Cutting a C₁₂H₁₂ cation with one hexagon into fragments: lower bounds in the Hubbard model

The neutral parent is C₁₂H₁₂, with the SMILES C=CC=C1C=CC(=C)C(C=C)=C1. Its 12 carbons, numbered in that order, have one π orbital each, and the 12 bonds are 1–2–…–8, 9–10–11, 4–12, 7–9 and 9–12. The Hamiltonian is H = −t Σ hᵢⱼ + U Σ nᵢ↑nᵢ↓, where hᵢⱼ = Σσ (c†ᵢσ cⱼσ + h.c.) hops along a bond. Here t = 1 and U = 2, so energies are in units of t.

We bound E₀, the lowest energy of this finite lattice model with 11 π electrons, using interacting pieces of at most six atoms.

Bounds are rounded outwards (lower ones down, upper ones up), unless marked “about”. Gaps and percentages come from the printed numbers.

From above, the best determinant found gives −9.829 and a Lanczos vector of spin 1/2 over 731,808 determinants gives E₀ ≤ −10.619, with a hopping energy of −13.9. For a lower bound, put xᵢ = nᵢ − 1 and qᵢ = xᵢ²/2. Since Σxᵢ = −1, the on-site terms equal 2Σqᵢ − 1, and any multiple μ(Σxᵢ + 1) can be subtracted. If H is cut into pieces, E₀ is at least the sum of their lowest eigenvalues, each taken over all electron numbers N and spins S (Anderson's bound).

Start with the bonds. Each term is shared equally among those of the 12 pieces that contain it. Here μ = −1.8, which leaves a constant of 0.8. Like pieces share a row.

piece | how many | N, S | energy ≥
−h₁₂ + 2q₁ + q₂ + 1.8x₁ + 0.9x₂ | 2 | 1, 1/2 | −1.620
−h₂₃ + q₂ + q₃ + 0.9(x₂ + x₃) | 2 | 2, 0 | −1.562
−h₃₄ + q₃ + (2/3)q₄ + 0.9x₃ + 0.6x₄ | 6 | 2, 0 | −1.641
−h₇₈ + (2/3)q₇ + 2q₈ + 0.6x₇ + 1.8x₈ | 1 | 2, 0 | −1.622
−h₇₉ + (2/3)(q₇ + q₉) + 0.6(x₇ + x₉) | 1 | 2, 0 | −1.695

So E₀ ≥ 0.8 − 2×1.620 − 2×1.562 − 6×1.641 − 1.622 − 1.695 = −18.727. The pieces' ground states disagree: ⟨q₇⟩ is 0.203 in {6, 7} but 0.217 in {7, 8} (the trial state has 0.197). Moving a little of a term to the piece where it contributes the higher energy raises the sum.

The next table tunes the shares, then adds a free-electron piece that spans the whole graph (its minimum is −Σ|one-electron levels|), and then lets overlapping pieces trade terms Sᵢ·Sⱼ, xᵢxⱼ and longer hops that cancel in the sum. Each entry has its own tuned μ. A piece that lies inside a larger one is dropped. A linking piece is a bond that those rings miss, with its neighbours if that makes at most six.

pieces | how many | atoms in each | equal | tuned | free piece | trades | gap/hopping energy | seconds
bonds | 12 | 2 | −18.547 | −18.425 | −13.210 | −13.210 | 19% | 2.3
stars (an atom and its neighbours) | 9 | 3–4 | −12.506 | −11.698 | −11.656 | −11.541 | 6.6% | 3.7
connected triples | 15 | 3 | −13.639 | −12.980 | −12.133 | −11.996 | 9.9% | 4.8
hexagons with linking pieces | 5 | 4–6 | −12.326 | −11.419 | −11.408 | −11.156 | 3.9% | 13
connected sets of four | 21 | 4 | −13.793 | −11.578 | −11.551 | −11.271 | 4.7% | 22
bonds with all their neighbours | 9 | 4–6 | −12.690 | −11.408 | −11.391 | −11.044 | 3.1% | 20

For the bonds with all their neighbours, the three steps remove 62%, 1% and 17% of the equal shares' gap. Without the free piece, the tuned bonds do worse than simply dropping U, which gives about −14.74.

Here is a whole certificate on the bonds with all their neighbours, with the shares from the column “tuned” rounded. Here μ = −0.55, which leaves a constant of −0.45. One piece is left with no terms. A piece's slack is its mean in the trial state less its bound.

piece | copies | N, S | energy ≥ | slack
−(h₁₂ + h₂₃) − 0.23h₃₄ + 2(q₁ + q₂) + 1.51q₃ + 0.12q₄ + 0.55(x₁ + x₂) + 0.42x₃ + 0.1x₄ | 1 | 4, 0 | −2.092 | 0.101
−0.33h₃₄ − 0.46h₄₅ − 0.34h₄,₁₂ − 0.24h₅₆ + 0.24q₃ + 0.79q₄ + 0.89q₅ + 0.11q₆ + 0.25q₁₂ + 0.06x₃ + 0.17x₄ + 0.2x₅ + 0.13x₆ + 0.04x₁₂ | 1 | 5, 1/2 | −1.235 | 0.122
−0.44h₃₄ − 0.4h₄₅ − 0.66h₄,₁₂ − 0.22h₉,₁₂ + 0.25q₃ + 1.06(q₄ + q₁₂) + 0.17q₅ + 0.05q₉ + 0.07x₃ + 0.25x₄ + 0.02x₅ + 0.13x₉ + 0.31x₁₂ | 1 | 4, 0 | −1.568 | 0.171
−0.14h₄₅ − 0.32h₅₆ − 0.09h₆₇ + 0.03(q₄ + q₇) + 0.63q₅ + 0.48q₆ + 0.03(x₄ + x₇) + 0.09x₅ + 0.08x₆ | 1 | 4, 0 | −0.541 | 0.060
−0.01h₉,₁₂ + 0.01(q₉ + q₁₂) | 1 | 2, 0 | −0.016 | 0.007
−0.44h₅₆ − 0.89h₆₇ − 0.96h₇₈ − 0.53h₇₉ + 0.31q₅ + 1.4q₆ + 1.83q₇ + 1.92q₈ + 0.21q₉ + 0.24x₅ + 0.34x₆ + 0.51x₇ + 0.53x₈ + 0.02x₉ | 1 | 4, 0 | −2.471 | 0.144
−0.02(h₆₇ + h₉,₁₀) − 0.04h₇₈ − 0.05h₇₉ − 0.03h₉,₁₂ + 0.01q₆ + 0.08(q₇ + q₈) + 0.07q₉ + 0.03q₁₂ + 0.02(x₇ + x₈ + x₉) + 0.01x₁₂ | 1 | 5, 1/2 | −0.140 | 0.013
−0.42h₇₉ − 0.98h₉,₁₀ − 0.74h₉,₁₂ − h₁₀,₁₁ + 0.06q₇ + 1.66q₉ + 2(q₁₀ + q₁₁) + 0.65q₁₂ − 0.01x₇ + 0.38x₉ + 0.55(x₁₀ + x₁₁) + 0.19x₁₂ | 1 | 4, 0 | −2.913 | 0.188

So E₀ ≥ −0.45 − 2.092 − 1.235 − 1.568 − 0.541 − 0.016 − 2.471 − 0.140 − 2.913 = −11.426. The slacks add up to 0.806, which is this certificate's gap up to rounding, and 23% of that lies in the piece on {7, 9, 10, 11, 12}. The best entry in the table of all the cuts gives −11.044 ≤ E₀ ≤ −10.619.